Sharing the kinetic energy among the terms of the potential −1/√r + r³

In the continuum in three dimensions, H = −∇² + V(r) (ħ = 1, mass ½), with V(r) = −1/√r + r³. Bound the lowest level E for ℓ = 0, ℓ = 1 and ℓ = 3 by splitting H into two one-term problems. Errors, in brackets, are relative to the kinetic energy.

Bounds are rounded outwards (lower ones down, upper ones up), and the scaled levels ε are rounded down. Errors come from the printed numbers.

Give each term a share x of T = −∇². The lowest level of a sum is at least the sum of the lowest levels, which by scaling are ε/x^(1/3) for −1/√r and x^(3/5) ε for r³. Each ε is the level for coefficients of unit size. It depends on λ, where the centrifugal term is (λ² − ¼)/r². Validated node counts bound ε from below. The best shares make ⟨T⟩ equal in the pieces' own ground states. Next, λ²/r² can have its own shares y, so that a piece's kinetic part is proportional to x(−d²/dr² − 1/(4r²)) + yλ²/r², and its own λ is λ√(y/x). The best y make the pieces agree on ⟨1/r²⟩ too. Moments are uncertified, as is a piece's slack, which is its energy in the true state minus its lowest level. Errors are measured from the middle of the true level's interval.

For ℓ = 0, λ = 0.5, and the true level has 2.34092 < E < 2.34093, ⟨T⟩ ≈ 2.19 and ⟨1/r²⟩ ≈ 2.88. With ε = −0.438042 and 3.45056, equal shares give −0.552 + 2.277, or E ≥ 1.72 (28%), and ⟨T⟩ ≈ 0.368 and 2.73. Shares 0.131 and 0.869 give −0.8625 + 3.1718, or E ≥ 2.309 (1.5%), with ⟨T⟩ ≈ 2.19 and 2.19, and ⟨1/r²⟩ ≈ 3.89 and 2.76. With both kinds of share:
term | x | y | own λ | ε | level | ⟨1/r²⟩ | share of slack
−1/√r | 0.085 | 0.219 | 0.80257 | −0.373785 | −0.8501 | 2.91 | 91%
r³ | 0.915 | 0.781 | 0.46194 | 3.35151 | 3.1776 | 2.91 | 9%
This sums to E ≥ 2.327 (0.64%), so y removes 56% of the error. The radial function exp(−½(r/b)²) has ⟨H⟩ ≈ 1.5/b² − 1.02277/√b + 2.25676b³. At b = 0.827 that is 2.19321 − 1.12467 + 1.27644, so E ≤ 2.3450 (0.19%). The radial function exp(−½(r/b)^2.1) has ⟨H⟩ ≈ 1.6268/b² − 1.039135/√b + 1.98651b³. At b = 0.862 that is 2.18937 − 1.11923 + 1.27237, so E ≤ 2.3426 (0.076%).

For ℓ = 1, λ = 1.5, and the true level has 5.25273 < E < 5.25274, ⟨T⟩ ≈ 3.81 and ⟨1/r²⟩ ≈ 0.990. With ε = −0.286611 and 6.19185, equal shares give −0.361 + 4.085, or E ≥ 3.72 (40%), and ⟨T⟩ ≈ 0.241 and 4.90. Shares 0.063 and 0.937 give −0.7203 + 5.9548, or E ≥ 5.234 (0.49%), with ⟨T⟩ ≈ 3.81 and 3.81, and ⟨1/r²⟩ ≈ 1.20 and 0.978. With both kinds of share:
term | x | y | own λ | ε | level | ⟨1/r²⟩
−1/√r | 0.029 | 0.0856 | 2.5771 | −0.217929 | −0.70933 | 0.990
r³ | 0.971 | 0.9144 | 1.4556 | 6.06516 | 5.95901 | 0.991
This sums to E ≥ 5.2496 (0.082%), so y removes 83% of the error. The radial function r exp(−½(r/b)^2.2) has ⟨H⟩ ≈ 3.02301/b² − 0.888563/√b + 3.37503b³. At b = 0.891 that is 3.80789 − 0.94135 + 2.38732, so E ≤ 5.2539 (0.031%).

For ℓ = 3, λ = 3.5, and the true level has 11.469626 < E < 11.469627, ⟨T⟩ ≈ 7.45 and ⟨1/r²⟩ ≈ 0.463. With ε = −0.184006 and 12.2734, equal shares give −0.232 + 8.097, or E ≥ 7.86 (48%), and ⟨T⟩ ≈ 0.155 and 9.72. Shares 0.0273 and 0.9727 give −0.61110 + 12.07125, or E ≥ 11.4601 (0.13%), with ⟨T⟩ ≈ 7.46 and 7.45, and ⟨1/r²⟩ ≈ 0.518 and 0.462. With both kinds of share:
term | x | y | own λ | ε | level | ⟨1/r²⟩
−1/√r | 0.01 | 0.0324 | 6.3000 | −0.130188 | −0.604279 | 0.462
r³ | 0.99 | 0.9676 | 3.4602 | 12.1462 | 12.073176 | 0.463
This sums to E ≥ 11.46889 (0.0099%), so y removes 92% of the error. The radial function r³ exp(−½(r/b)^2.2) has ⟨H⟩ ≈ 5.691701/b² − 0.7527886/√b + 7.225917b³. At b = 0.874 that is 7.451080 − 0.805225 + 4.824222, so E ≤ 11.47008 (0.0061%).